Five neutrons in the 0g9/2 shell with a repulsion in J = 8 pairs alone: bounds on the lowest I = 7/2 level

Five neutrons occupy one j = 9/2 orbit, a finite basis of 10 states. In MeV,
H = n₈,
where n_J counts the pairs of angular momentum J = 0, 2, …, 8. The lowest level thus has as few J = 8 pairs as its quantum numbers permit. Bound E, the lowest of the two levels with total spin I = 7/2.

Bounds are rounded outwards (lower ones down, upper ones up), and the certificate's collected terms down. Gaps and percentages come from the printed numbers.

⟨H⟩ depends only on the mean n_J ≥ 0, so minimizing it under any conditions that every state obeys bounds E from below. There are 5·4/2 = 10 pairs, so E ≥ 10·0 = 0. Written as a sum over pairs, I² fixes X = 6 n₂ + 20 n₄ + 42 n₆ + 72 n₈ at I(I + 1) + 5·3·j(j + 1) = 63/4 + 1485/4 = 387. These sum rules still give 0.00, at n₄ = 3/2 and n₆ = 17/2.

The square of the rank-k multipole operator (k = 2, …, 9) can't be negative. Recoupled into pairs, it is G_k = 5 + 2 Σ R_k(J) n_J ≥ 0, with R_k(J) = −10{9/2 9/2 J; 9/2 9/2 k} (a 6j symbol). With v particles unpaired (the seniority), the quasi-spin Casimir gives n₀ = (5 − v)(7 − v)/20. The levels divide into 1 with v = 3 and 1 with v = 5, so n₀ ≤ 2/5.

Of these 9 inequalities the minimum violates three. Each step imposes the violated one that raises the bound most. Bounds come from the unrounded minima.
1. G₂ = 5 + (66 n₀ + 43 n₂ + n₄ − 32 n₆ − 12 n₈)/33 is −3.20 there. Imposing G₂ ≥ 0 gives E ≥ 0.86, at n₀ = 59/42, n₆ = 541/70 and n₈ = 13/15. In its place, G₆ (which was −1.1) would give 0.37 and G₇ (which was −0.67) would give no gain.
2. Imposing n₀ ≤ 2/5 gives E ≥ 0.99, at n₀ = 2/5, n₂ ≈ 1.279, n₆ ≈ 7.327 and n₈ ≈ 0.9945. In its place, G₇ (which was −2.3) would give 0.95 and G₅ (which was −0.095) would give 0.87.
3. G₆ = 5 + (858 n₀ − 416 n₂ + 328 n₄ − 365 n₆ − 75 n₈)/429 is −1.85 there. Imposing G₆ ≥ 0 gives E ≥ 1.15, at n₀ = 2/5, n₂ ≈ 0.778, n₄ ≈ 1.04, n₆ ≈ 6.63 and n₈ ≈ 1.16.
Now all 9 hold. For a certificate, subtract the conditions with rounded multipliers, collect terms, and give all 10 pairs the lowest coefficient:
H ≥ H − 0.38 G₂ − 0.382 (2/5 − n₀) − 0.0875 G₆ − 0.0237 (X − 387)
≥ 6.6816 − 0.5530 n₀ − 0.5526 n₂ − 0.5525 n₄ − 0.5525 n₆ − 0.5530 n₈
≥ 6.6816 − 10·0.5530 ≥ 1.15.
Leaving out one group at a time, the linear program falls to 0.00 without the even-rank G_k and to 1.07 without seniority, and can spare the odd-rank G_k.

Trial states in this sector bound E from above. The one of seniority 3, with n_J ≈ 0.40, 2.35, 1.66, 2.10, 3.50, gives E ≤ 3.50. One of greatest G₂, with n_J ≈ 0.40, 2.35, 1.66, 2.10, 3.50, gives E ≤ 3.50. The best I = 7/2 vector in 16 determinants (10 ms), with n_J ≈ 0, 0.89, 3.09, 3.77, 2.24, gives E ≤ 2.25. The best vector's excess of 1.10 MeV over 1.15 comes from the certificate's terms (multiplier times value in the unrounded state), led by 0.38·1.79 for G₂ (62%), 0.0875·2.90 for G₆ (23%) and 0.382·0.400 for (2/5 − n₀) (14%). The other 1% is rounding and smaller terms.

For O of the form a†a†a† (T1) or a†a†a (T2), the three-body terms of O†O + OO† ≥ 0 cancel, which leaves 22 matrix conditions on the n_J, of size ≤ 5. Step 3 violates eleven, above all T2 at rank 13/2. That one implies 232 n₀ + 80 n₂ + 114 n₄ − 77 n₆ + 36 n₈ ≥ 0, where step 3 has −195, and this cut alone gives 1.41. With all 22, a minimum (uncertified) has n_J ≈ 0.20, 0.96, 1.94, 5.13, 1.76.
conditions | E ≥ | gap | time
sum rules | 0.00 | 147% | <1 ms
linear program | 1.15 | 72% | <1 ms
+ T1 | 1.65 | 39% | 20 ms
+ T2 | 1.76 | 32% | 40 ms
Gaps to the upper bound are shares of the 1.53 MeV of binding below 3.78, the mean energy of all states. So 1.76 ≤ E ≤ 2.25 MeV, with the lower bound from the T2 row, whose own certificate isn't printed.

Adding ⟨H⟩ ≤ 2.25 and extremizing each n_J encloses its mean in the true lowest state.
J | linear program | + T1, T2
0 | 0.00 to 0.40 | 0.00 to 0.40
2 | 0.00 to 1.96 | 0.65 to 1.60
4 | 0.66 to 4.57 | 1.30 to 3.43
6 | 3.18 to 6.63 | 3.63 to 5.28
8 | 1.15 to 2.25 | 1.76 to 2.25
An average state has n₆ = 26/9, so the lowest one has at least 1.2 times as many J = 6 pairs.